Binary alloy on the compressed body-centred tetragonal lattice, with V₁, V₂, V₃, W₁ and W₂

The infinite compressed body-centred tetragonal lattice consists of the integer points (x, y, z) with all three coordinates even or all odd, with metric R² = 2x² + 2y² + z². Each site has an occupation n = 0 or 1, and H = Σ V nᵢnⱼ + Σ W nᵢnⱼnₖ, counting each pair once, with couplings labelled by symmetry class. A solute atom has n = 1, and a host atom n = 0. W₁ acts on every image of the triangle (0,0,0), (1,1,1), (0,0,2) (4 per site). W₂ acts on every image of the triangle (0,0,0), (2,0,0), (1,1,1) (8 per site).

class | R² | example | pairs per site
1 | 4 | (0,0,0) to (0,0,2) | 1
2 | 5 | (0,0,0) to (1,1,1) | 4
3 | 8 | (0,0,0) to (2,0,0) | 2

Bound the least energy per site E₀ at each concentration θ from 0 to 1, for (V₁, V₂, V₃, W₁, W₂) = (10, 9, −8, −2, 1), (6, 5, −4, 1, 2), (10, 10, 2, 3, −3), (5, 1, 4, 3, 2) and (6, 5, 4, 1, −2).

With spatial averages θ = ⟨n⟩, P = ⟨nᵢnⱼ⟩ and T = ⟨nᵢnⱼnₖ⟩, the energy per site is E = V₁P₁ + 4V₂P₂ + 2V₃P₃ + 4W₁T₁ + 8W₂T₂. An inequality that holds in every state of a small cluster can be averaged over all the cluster's symmetry images. That makes it a linear constraint on these moments in any configuration, periodic or not. Below, a, b, c, … are the values on a cluster's sites, in order, and brackets give the classes of their pairs. Coexisting domains of two structures attain the chord between their points (θ, E). Kanamori's method proves a chord to be E₀ by writing E minus the chord as a sum of nonnegative terms.

For (10, 9, −8, −2, 1), E = 10P₁ + 36P₂ − 16P₃ − 8T₁ + 8T₂. A search of periodic cells suggests these structures, with moments (θ, P₁, P₂, P₃, T₁, T₂):
I: the pure host; (0, 0, 0, 0, 0, 0); E = 0
II: solute atoms only where z ≡ 0 mod 3 (3-site cell, space group I4/mmm); (1/3, 0, 0, 1/3, 0, 0); E = −16/3
III: solute atoms only where x ≡ 0 mod 2 (2-site cell, space group P4/mmm); (1/2, 1/2, 0, 1/2, 0, 0); E = −3
IV: host atoms only where z ≡ 0 mod 3 (3-site cell, space group I4/mmm); (2/3, 1/3, 1/3, 2/3, 0, 1/3); E = 22/3
V: the pure solute; (1, 1, 1, 1, 1, 1); E = 30

On the triangle a (0,0,0), b (1,1,1), c (0,0,2) [ab, bc in class 2; abc in T₁], ⟨ab(1−c) + bc(1−a)⟩ = 2P₂ − 2T₁, so L₁ = P₂ − T₁ ≥ 0.
On the triangle a (0,0,0), b (2,0,0), c (1,1,1) [ac, bc in class 2; abc in T₂], ⟨ac(1−b) + bc(1−a)⟩ = 2P₂ − 2T₂, so L₂ = P₂ − T₂ ≥ 0.
On (0,0,0), (2,0,0), (1,1,1) [ac, bc in class 2; ab in 3; abc in T₂], ⟨a(1−b)(1−c) + b(1−a)(1−c)⟩ = 2θ − 2P₂ − 2P₃ + 2T₂, so L₃ = θ − P₂ − P₃ + T₂ ≥ 0.
Chord I–II is exact, as E + 16θ = 8L₁ + 8L₂ + 16L₃ + 10P₁ + 36P₂ ≥ 0.
On (0,0,0), (1,1,1), (0,0,2) [ac in 1; ab, bc in 2; abc in T₁], L₄ = ⟨(1−a)(1−b)(1−c)⟩ = 1 − 3θ + P₁ + 2P₂ − T₁ ≥ 0.
Chord II–III is exact, as E − (14θ − 10) = 8L₂ + 16L₃ + 10L₄ + 24P₂ + 2T₁ ≥ 0.
On (0,0,0), (1,1,1) [in class 2], L₅ = ⟨(1−a)(1−b)⟩ = 1 − 2θ + P₂ ≥ 0.
Chord III–IV is exact, as E − (62θ − 34) = 8L₂ + 16L₃ + 10L₄ + 24L₅ + 2T₁ ≥ 0.
On (0,0,0), (0,0,2) [in class 1], L₆ = ⟨(1−a)(1−b)⟩ = 1 − 2θ + P₁ ≥ 0.
Chord IV–V is exact, as E − (68θ − 38) = 8L₂ + 16L₃ + 8L₄ + 28L₅ + 2L₆ ≥ 0.

The formation energies E − 30θ are −46/3 (II), −18 (III) and −38/3 (IV). A linear program at fixed θ also bounds E₀, starting from the range that the one-site moment leaves each term alone (Fréchet's inequalities). The table gives its bound at the θ of II, III and IV as larger clusters are admitted, and the worst gap there, relative to the 21/2 by which III beats a random arrangement with the same θ, which has E = 15/2.

θ | 1/3 | 1/2 | 2/3 | gap
each term alone (Fréchet) | −8 | −12 | −2/3 | 86%
plus L on ≤ 3 sites | −16/3 | −3 | 22/3 | 0

For (6, 5, −4, 1, 2), E = 6P₁ + 20P₂ − 8P₃ + 4T₁ + 16T₂. The candidates are:
I: θ = 0, E = 0
II: θ = 1/3, E = −8/3
III: θ = 1/2, E = −1
IV: θ = 2/3, E = 26/3
VI: host atoms only where x + y + z ≡ 0 mod 4 (4-site cell, space group I4/mmm); (3/4, 1/2, 1/2, 1/2, 1/4, 1/4); E = 14
V: θ = 1, E = 38

Chord I–II is exact, as E + 8θ = 8L₃ + 6P₁ + 28P₂ + 4T₁ + 8T₂ ≥ 0.
Chord II–III is exact, as E − (10θ − 6) = 8L₃ + 6L₄ + 16P₂ + 10T₁ + 8T₂ ≥ 0.
On the sites of L₄, ⟨a(1−b)(1−c) + c(1−a)(1−b)⟩ = 2θ − 2P₁ − 2P₂ + 2T₁, so L₇ = θ − P₁ − P₂ + T₁ ≥ 0.
On the tetrahedron a (1,1,−1), b (0,0,0), c (2,0,0), d (1,1,1) [ad in 1; ab, ac, bd, cd in 2; bc in 3], the integer N = a+b+c+d has ⟨N⟩ = 4θ and ⟨N²⟩ = 4θ + 2P₁ + 8P₂ + 2P₃, so (N−2)(N−3) ≥ 0 gives L₈ = 3 − 8θ + P₁ + 4P₂ + P₃ ≥ 0.
Chord III–IV is exact, as E − (58θ − 30) = 16L₃ + 6L₅ + 2L₇ + 8L₈ + 2T₁ ≥ 0.
Chord IV–VI is exact, as E − (64θ − 34) = 16L₃ + 8L₅ + 2L₆ + 4L₇ + 8L₈ ≥ 0.
On (0,0,0), (2,0,0) [in class 3], L₉ = ⟨(1−a)(1−b)⟩ = 1 − 2θ + P₃ ≥ 0.
Chord VI–V is exact, as E − (96θ − 58) = 16L₃ + 40L₅ + 10L₆ + 4L₇ + 8L₉ ≥ 0.
The formation energies E − 38θ are −46/3 (II), −20 (III), −50/3 (IV) and −29/2 (VI).

For (10, 10, 2, 3, −3), E = 10P₁ + 40P₂ + 4P₃ + 12T₁ − 24T₂. The candidates are:
I: θ = 0, E = 0
VII: solute atoms only where x + y + z ≡ 0 mod 4 (4-site cell, space group I4/mmm); (1/4, 0, 0, 0, 0, 0); E = 0
II: θ = 1/3, E = 4/3
VIII: solute atoms only where z ≡ 0, 1 mod 4 (4-site cell, space group P4/nmm); (1/2, 0, 1/4, 1/2, 0, 1/4); E = 6
IV: θ = 2/3, E = 34/3
V: θ = 1, E = 42

Chord I–VII is exact, as E = 24L₂ + 10P₁ + 16P₂ + 4P₃ + 12T₁ ≥ 0.
On the tetrahedron a (1,1,−1), b (0,0,0), c (2,0,0), d (1,1,1) [ad in 1; ab, ac, bd, cd in 2; bc in 3; abc, bcd in T₂; abd, acd in T₁], ⟨abd(1−c) + acd(1−b) + 2(1−a)(1−b)(1−c)(1−d)⟩ = 2 − 8θ + 2P₁ + 8P₂ + 2P₃ − 2T₁ − 4T₂, so L₁₀ = 1 − 4θ + P₁ + 4P₂ + P₃ − T₁ − 2T₂ ≥ 0.
Chord VII–II is exact, as E − (16θ − 4) = 16L₂ + 4L₁₀ + 6P₁ + 8P₂ + 16T₁ ≥ 0.
Chord II–VIII is exact, as E − (28θ − 8) = 12L₂ + 4L₃ + 8L₁₀ + 2P₁ + 20T₁ ≥ 0.
Chord VIII–IV is exact, as E − (32θ − 10) = 16L₂ + 4L₄ + 2L₆ + 4L₁₀ + 20T₁ ≥ 0.
Chord IV–V is exact, as E − (92θ − 50) = 16L₂ + 24L₅ + 22L₆ + 16L₇ + 4L₁₀ ≥ 0.
The formation energies E − 42θ are −21/2 (VII), −38/3 (II), −15 (VIII) and −50/3 (IV).

For (5, 1, 4, 3, 2), E = 5P₁ + 4P₂ + 8P₃ + 12T₁ + 16T₂. The candidates are:
I: θ = 0, E = 0
VII: θ = 1/4, E = 0
IX: solute atoms only where x + y + z ≡ 0, 1 mod 4 (4-site cell, space group I4₁/amd); (1/2, 0, 1/4, 0, 0, 0); E = 1
VI: θ = 3/4, E = 31/2
V: θ = 1, E = 45

Chord I–VII is exact, as E = 5P₁ + 4P₂ + 8P₃ + 12T₁ + 16T₂ ≥ 0.
Chord VII–IX is exact, as E − (4θ − 1) = L₁₀ + 4P₁ + 7P₃ + 13T₁ + 18T₂ ≥ 0.
On the sites of L₃, L₁₁ = ⟨(1−a)(1−b)(1−c)⟩ = 1 − 3θ + 2P₂ + P₃ − T₂ ≥ 0.
On the tetrahedron a (1,1,−1), b (0,0,0), c (2,0,0), d (1,1,1) [ab, ac, bd, cd in 2; bc in 3; abc, bcd in T₂; abd, acd in T₁], ⟨2abcd + b(1−a)(1−c)(1−d) + c(1−a)(1−b)(1−d)⟩ = 2θ − 4P₂ − 2P₃ + 2T₁ + 4T₂, so L₁₂ = θ − 2P₂ − P₃ + T₁ + 2T₂ ≥ 0.
Chord IX–VI is exact, as E − (58θ − 28) = 2L₆ + 3L₈ + 9L₉ + 8L₁₁ + 12L₁₂ ≥ 0.
Chord VI–V is exact, as E − (118θ − 73) = 16L₃ + 32L₅ + 17L₆ + 12L₇ + 24L₉ ≥ 0.
The formation energies E − 45θ are −45/4 (VII), −43/2 (IX) and −73/4 (VI).

For (6, 5, 4, 1, −2), E = 6P₁ + 20P₂ + 8P₃ + 4T₁ − 16T₂. The candidates are:
I: θ = 0, E = 0
VII: θ = 1/4, E = 0
IX: θ = 1/2, E = 5
IV: θ = 2/3, E = 26/3
V: θ = 1, E = 22

Chord I–VII is exact, as E = 16L₂ + 6P₁ + 4P₂ + 8P₃ + 4T₁ ≥ 0.
On the tetrahedron a (1,1,−1), b (0,0,0), c (2,0,0), d (1,1,1) [bc in class 3; abc, bcd in T₂; abd, acd in T₁], ⟨abd(1−c) + acd(1−b) + 2bc(1−a)(1−d)⟩ = 2P₃ + 2T₁ − 4T₂, so L₁₃ = P₃ + T₁ − 2T₂ ≥ 0.
Chord VII–IX is exact, as E − (20θ − 5) = 5L₁₀ + 3L₁₃ + P₁ + 6T₁ ≥ 0.
Chord IX–IV is exact, as E − (22θ − 6) = L₆ + 5L₁₀ + 3L₁₃ + 6T₁ ≥ 0.
Chord IV–V is exact, as E − (40θ − 18) = 12L₅ + 4L₆ + 2L₁₀ + 6L₁₃ ≥ 0.
The formation energies E − 22θ are −11/2 (VII), −6 (IX) and −6 (IV).

The searches whose results were kept took 2 s.